Quenched free energy of a disordered gas of trimers on a chain

Rods cover three consecutive sites of an infinite chain without overlapping. A step adds a site, with weight u if a rod starts there or v if it is empty. Steps are independently of type A with v = 2 or B with v = 3, equally likely, and u = 2 throughout. Bound γ = lim ⟨ln Z⟩/N = −βf per step.

Bounds are rounded outwards (lower ones down, upper ones up), and the gaps between them come from the printed numbers.

The state is how many further sites are already covered, 0, 1 or 2. From the old state (row) to the new (column), the transfer matrices are A = [2 0 2; 1 0 0; 0 1 0] and B = [3 0 2; 1 0 0; 0 1 0].

By Jensen, averaging Z itself bounds γ from above: (1/2)A + (1/2)B = [5 0 4; 2 0 0; 0 2 0]/2 has the characteristic polynomial 2λ³ − 5λ² − 4 and top eigenvalue 2.76214, so γ ≤ 1.0161. Multiplying each type's matrix by some c > 0 only adds ⟨ln c⟩ to γ, but can improve this annealed bound (Morita). Annealing shifts the types' frequencies to 0.424 and 0.576, and c = (4, 3) counters that. It gives [17 0 14; 7 0 0; 0 7 0]/2, with eigenvalue 9.4585, and subtracting (1/2) ln 4 + (1/2) ln 3 leaves γ ≤ 1.0045. Such weights on runs of 2, 3 and 4 steps give 1.0044191, 1.0044174 and 1.0044172. From below, ln Z is convex in the entries' logarithms, so each entry may be replaced by its geometric mean: [2.44949 0 2; 1 0 0; 0 1 0] has eigenvalue 2.7198, and γ ≥ 1.0005.

End the product of matrices with the column e = (3, 1, 1), which doesn't change γ. A step M after the k steps W multiplies Z by a weighted mean of the ratios of WMe's components to We's, whatever came earlier. So the mean logarithms of the least and greatest ratio bound γ.
k = 0: Ae = (8, 3, 1): 1 to 3; Be = (11, 3, 1): 1 to 11/3. So ln 1 ≤ γ ≤ (1/2) ln 3 + (1/2) ln(11/3), or 0.000 ≤ γ ≤ 1.199.
k = 1: AAe = (18, 8, 3): 9/4 to 3; ABe = (24, 11, 3): 3 to 11/3; BAe = (26, 8, 3): 26/11 to 3; BBe = (35, 11, 3): 3 to 11/3. So (1/4) ln(9/4) + (1/2) ln 3 + (1/4) ln(26/11) ≤ γ ≤ (1/2) ln 3 + (1/2) ln(11/3), or 0.967 ≤ γ ≤ 1.199.
k = 2: AAAe = (42, 18, 8): 9/4 to 8/3; AABe = (54, 24, 11): 3 to 11/3; ABAe = (58, 26, 8): 26/11 to 8/3; ABBe = (76, 35, 11): 19/6 to 11/3; BAAe = (60, 18, 8): 9/4 to 8/3; BABe = (78, 24, 11): 3 to 11/3; BBAe = (84, 26, 8): 26/11 to 8/3; BBBe = (111, 35, 11): 111/35 to 11/3. So 0.980 ≤ γ ≤ 1.141.
k = 3: AAAAe = (100, 42, 18): 9/4 to 50/21; AAABe = (130, 54, 24): 3 to 65/21; AABAe = (132, 58, 26): 26/11 to 22/9; AABBe = (174, 76, 35): 19/6 to 29/9; ABAAe = (136, 60, 18): 9/4 to 68/29; ABABe = (178, 78, 24): 3 to 89/29; ABBAe = (184, 84, 26): 26/11 to 46/19; ABBBe = (244, 111, 35): 111/35 to 61/19; BAAAe = (142, 42, 18): 9/4 to 71/30; BAABe = (184, 54, 24): 3 to 46/15; BABAe = (190, 58, 26): 26/11 to 95/39; BABBe = (250, 76, 35): 19/6 to 125/39; BBAAe = (196, 60, 18): 9/4 to 7/3; BBABe = (256, 78, 24): 3 to 64/21; BBBAe = (268, 84, 26): 26/11 to 268/111; BBBBe = (355, 111, 35): 111/35 to 355/111. So 0.980 ≤ γ ≤ 1.009.

Gaps are relative to the plain annealed bound's excess over the last row's midpoint, 0.0117.
k | sequences | γ ≥ | γ ≤ | gap | time
3 | 16 | 0.980 | 1.009 | 248% | <0.01 s
4 | 32 | 0.993 | 1.009 | 137% | <0.01 s
5 | 64 | 1.0039 | 1.0081 | 36% | <0.01 s
6 | 128 | 1.0039 | 1.0053 | 12% | <0.01 s
7 | 256 | 1.00396 | 1.00447 | 4.4% | <0.01 s
8 | 512 | 1.004370 | 1.004469 | 0.85% | <0.01 s
10 | 2,048 | 1.0044105 | 1.0044195 | 0.077% | 0.01 s
12 | 8,192 | 1.0044169 | 1.0044181 | 0.010% | 0.05 s
14 | 32,768 | 1.00441697 | 1.00441713 | 0.0014% | 0.2 s

The periodic chain AB = [6 2 4; 3 0 2; 1 0 0] grows at 1.0021 per step, below γ. Long pure stretches, with eigenvalues 2.3593 and 3.1958, give 1.0101, above γ.